Density-matrix bounds for chlorophosphaethyne (ClCP) as the C–Cl bond stretches, (8e, 8o)

The model geometry is linear, with these bond lengths in Å: C–P 1.55; C–Cl 1.64. From there C–Cl is set to r = 1.4, 1.64, 2, 2.4, 2.8, 3.3 and 4.1 Å, the pieces moving rigidly. At each point H is the Coulomb Hamiltonian of 8 electrons in the 8 natural orbitals of a ¹A₁ CASSCF/cc-pVDZ solution, with 15 inner orbitals (9 a₁, 3 b₁, 3 b₂) kept full. This finite model is defined by its integrals in double precision, and its lower bounds say nothing about the continuum.

Orbitals at 1.64 Å (C2v labels; main atomic weights):
1 (a₁): σ(C–Cl); Cl 3p 50%, C 2p 40%
2 (a₁): σ(C–P); C 2s 47%, P 3p 39%
3 (b₁), 4 (b₂): π(C–P); P 3p 50%, C 2p 49%
5 (b₁), 6 (b₂): π*(C–P); P 3p 48%, C 2p 47%
7 (a₁): σ*(C–P, C–Cl); C 2s 43%, P 3p 24%, Cl 3p 22%
8 (a₁): σ*(C–P, C–Cl); C 2p 42%, P 3p 21%, Cl 3p 17%

E(r) is H's lowest singlet eigenvalue, in millihartree (mEh) from −838.039 hartree. The correlation energy will mean its depth below the restricted Hartree–Fock solution of H that is reached from Φ, the closed-shell determinant of these orbitals with most weight in that state. How do the lower bounds hold up along this path, and do MP2 or coupled cluster fall below them?

Energy bounds are rounded outwards (lower ones down, upper ones up), and MP2, CCSD and CCSD(T) energies towards E. The bounds' gaps, and the percentages that follow, come from the printed numbers.

⟨H⟩ is linear in the one- and two-electron density matrices (the moments), so its minimum under conditions that every state obeys is a lower bound, here certified in interval arithmetic. The minimizing moments are called the optimum. With annihilators a, occupations n = a†a and their total N, ⟨B†B⟩ ≥ 0 for any linear combination B of monomials aa (D), a†a† (Q) or a†a (G). For aaa (T1) or a†aa (T2), the three-electron terms cancel in ⟨B†B + BB†⟩ ≥ 0. The moments are spin-invariant, and obey the sum rules ⟨X(N − 8)⟩ = ⟨XS_z⟩ = 0 for X = 1 or a†a.

Full CI gives the trial state Ψ (¹A₁), which is numerically exact, so the gaps below are the lower bounds' own slack.
r | natural occupations | weight of Φ | correlation energy | E ≤
1.4 Å | 1.99 1.98 1.94 1.94 0.07 0.07 0.02 0.01 | 0.92 | 114 | −49.698
1.64 Å | 1.98 1.97 1.93 1.93 0.07 0.07 0.03 0.02 | 0.91 | 128 | −127.506
2 Å | 1.97 1.93 1.92 1.92 0.08 0.08 0.07 0.02 | 0.88 | 147 | −102.394
2.4 Å | 1.97 1.91 1.91 1.81 0.20 0.09 0.09 0.02 | 0.82 | 173 | −49.858
2.8 Å | 1.97 1.91 1.91 1.59 0.42 0.10 0.10 0.02 | 0.71 | 208 | −17.411
3.3 Å | 1.97 1.90 1.90 1.30 0.70 0.10 0.10 0.02 | 0.57 | 255 | −2.30
4.1 Å | 1.97 1.90 1.90 1.08 0.92 0.10 0.10 0.02 | 0.47 | 306 | 1.63

Lower bounds, with each gap as a share of the correlation energy:
r | DQ | DQG | DQG+T1 | DQG+T1+T2
1.4 Å | −715 (584%) | −61.34 (10%) | −54.02 (3.8%) | −50.441 (0.65%)
1.64 Å | −909 (611%) | −142.29 (12%) | −132.93 (4.2%) | −128.461 (0.75%)
2 Å | −1053 (647%) | −120.81 (13%) | −109.57 (4.9%) | −103.715 (0.90%)
2.4 Å | −1153 (638%) | −72.4 (13%) | −59.16 (5.4%) | −51.584 (1.0%)
2.8 Å | −1190 (564%) | −42.8 (12%) | −28.24 (5.2%) | −19.369 (0.94%)
3.3 Å | −1217 (476%) | −28.4 (10%) | −13.50 (4.4%) | −4.33 (0.80%)
4.1 Å | −1234 (404%) | −23.9 (8.3%) | −9.43 (3.6%) | −0.39 (0.66%)
mean seconds | 0.08 | 0.2 | 0.3 | 2.1

Next is the DQG optimum, uncertified. An eigenvalue is the least value of a condition's mean square over B with coefficients of norm 1 (– if above −10⁻⁵).
r | DQG gap | largest difference from Ψ's occupations | T1 eigenvalue | T2 eigenvalue | gap closed by T1
1.4 Å | 11.642 | 0.0085 | −0.0076 | −0.0098 | 63%
1.64 Å | 14.784 | 0.011 | −0.0096 | −0.012 | 63%
2 Å | 18.416 | 0.015 | −0.013 | −0.016 | 61%
2.4 Å | 22.542 | 0.040 | −0.020 | −0.021 | 59%
2.8 Å | 25.389 | 0.063 | −0.027 | −0.027 | 57%
3.3 Å | 26.1 | 0.058 | −0.031 | −0.032 | 57%
4.1 Å | 25.53 | 0.057 | −0.031 | −0.031 | 57%

At 1.64 Å, Ψ has the leading weights |22220000⟩ 0.908, |22111100⟩ 0.020, |22022000⟩ 0.017 (digits are occupations of that point's natural orbitals, in order). The DQG optimum violates T1, for example on orbitals 1 [σ(C–Cl)] and 7, 8 [σ*(C–P, C–Cl)]. Take B₁ = a₈↓a₈↑a₁↑ and B₂ = a₈↑a₇↓a₁↑ (braces are anticommutators).
rounded mean of | Ψ | DQG
{B₁†, B₁} = n₁↑n₈↑n₈↓ + (1−n₁↑)(1−n₈↑)(1−n₈↓) = 1 − n₁↑ − n₈↑ − n₈↓ + n₁↑n₈↑ + n₁↑n₈↓ + n₈↑n₈↓ | 0.0031 | 0.0023
{B₂†, B₂} = n₁↑n₇↓n₈↑ + (1−n₁↑)(1−n₇↓)(1−n₈↑) | 0.0021 | −0.0004
{B₁†, B₂} = −[n₁↑n₈↑ − (1−n₁↑)(1−n₈↑)]a†₈↓a₇↓ = (1 − n₁↑ − n₈↑)a†₈↓a₇↓ | −0.0023 | −0.0027
The last column's −0.0004 for B₂ is already impossible, and the cross term makes it worse. For B = B₁ + B₂, ⟨B†B + BB†⟩ = 0.0023 − 0.0004 − 2×0.0027 = −0.0035, against 0.0006 in Ψ. Alone, this 2×2 block gives E ≥ −141.92, closing 2.5% of the gap.

That optimum also violates T2, for example on orbitals 4 [π(C–P)] and 5, 6 [π*(C–P)]. Take B₁ = a†₅↓a₆↑a₄↓ and B₂ = a†₅↑a₆↑a₄↑.
rounded mean of | Ψ | DQG
{B₁†, B₁} = n₄↓(1−n₅↓)n₆↑ + (1−n₄↓)n₅↓(1−n₆↑) = n₅↓ − n₄↓n₅↓ + n₄↓n₆↑ − n₅↓n₆↑ | 0.0100 | 0.0047
{B₂†, B₂} = n₄↑(1−n₅↑)n₆↑ + (1−n₄↑)n₅↑(1−n₆↑) | 0.0050 | 0.0040
{B₁†, B₂} = −[n₆↑ + (1−n₆↑)]a†₄↓a†₅↑a₅↓a₄↑ = −a†₄↓a†₅↑a₅↓a₄↑ | −0.0033 | −0.0060
In the last column the cross term's size exceeds the Cauchy–Schwarz limit √(0.0047×0.0040) = 0.0043. For B = B₁ + B₂, ⟨B†B + BB†⟩ = 0.0047 + 0.0040 − 2×0.0060 = −0.0033, against 0.0084 in Ψ. Alone, this 2×2 block gives E ≥ −142.27, closing 0.1% of the gap.

At 3.3 Å, where the DQG gap is largest in mEh, Ψ has the leading weights |22220000⟩ 0.575, |22202000⟩ 0.301, |21120110⟩ 0.014. The DQG optimum violates T1, for example on orbitals 2 [π(C–P)] and 6 [π*(C–P)]. For B = a₆↑a₂↓a₂↑, {B†, B} = n₂↑n₂↓n₆↑ + (1−n₂↑)(1−n₂↓)(1−n₆↑) = 1 − n₂↑ − n₂↓ − n₆↑ + n₂↑n₂↓ + n₂↑n₆↑ + n₂↓n₆↑ has the mean 0.003 in Ψ, but −0.010 in that optimum. Alone, this inequality gains next to nothing.

That optimum also violates T2, for example on orbitals 2 [π(C–P)], 4 [σ(C–Cl)] and 5 [σ*(C–Cl)]. For B = a†₂↓a₅↑a₄↑, {B†, B} = (1−n₂↓)n₄↑n₅↑ + n₂↓(1−n₄↑)(1−n₅↑) = n₂↓ − n₂↓n₄↑ − n₂↓n₅↑ + n₄↑n₅↑ has the mean 0.008 in Ψ, but −0.008 in that optimum. Alone, this inequality gains next to nothing.

At 4.1 Å, Ψ has the leading weights |22220000⟩ 0.473, |22202000⟩ 0.400, |21211100⟩ 0.014. The DQG optimum violates T1, for example on orbitals 2 [π(C–P)] and 6 [π*(C–P)]. For B = a₆↑a₂↓a₂↑, {B†, B} = n₂↑n₂↓n₆↑ + (1−n₂↑)(1−n₂↓)(1−n₆↑) = 1 − n₂↑ − n₂↓ − n₆↑ + n₂↑n₂↓ + n₂↑n₆↑ + n₂↓n₆↑ has the mean 0.003 in Ψ, but −0.010 in that optimum. Alone, this inequality gains next to nothing.

MP2, CCSD (iterated from the CISD amplitudes) and CCSD(T) are floating-point values for the same H, on the restricted Hartree–Fock solution that Φ relaxes to. A value below a lower bound is marked with the first rung that shows it. Unmarked values lie above E.
r | HOMO–LUMO gap (hartree) | MP2 | CCSD | CCSD(T)
1.4 Å | 0.60 | −45.8 | −47.83 | −48.39
1.64 Å | 0.59 | −122.5 | −125.3 | −125.93
2 Å | 0.53 | −93.3 | −99.5 | −100.48
2.4 Å | 0.39 | −30.3 | −45.8 | −47.87
2.8 Å | 0.32 | 18.2 | −11.6 | −16.62
3.3 Å | 0.23 | 48.7 | 5.3 | −6.1 < DQG+T1+T2
4.1 Å | 0.15 | 40.5 | 10.4 | −10.5 < DQG+T1
CCSD(T) is below this H's exact energy at 3.3 Å and 4.1 Å, at 4.1 Å by at least −0.39 − (−10.5) = 10.11 mEh (3.3% of the correlation energy).

One point's lower bound and another's upper bound enclose E(4.1 Å) − E(1.64 Å), which the trial energies put at 129.136.
conditions | at least | at most | width over that
DQG | −23.9 − (−127.506) = 103.606 | 1.63 − (−142.29) = 143.92 | 31%
DQG+T1 | −9.43 − (−127.506) = 118.076 | 1.63 − (−132.93) = 134.56 | 13%
DQG+T1+T2 | −0.39 − (−127.506) = 127.116 | 1.63 − (−128.461) = 130.091 | 2.3%
DQG proves that 1.64 Å is the lowest of these points in this orbital space, whereas DQ cannot rule out 1.4 Å, 2 Å, 2.4 Å, 2.8 Å, 3.3 Å or 4.1 Å.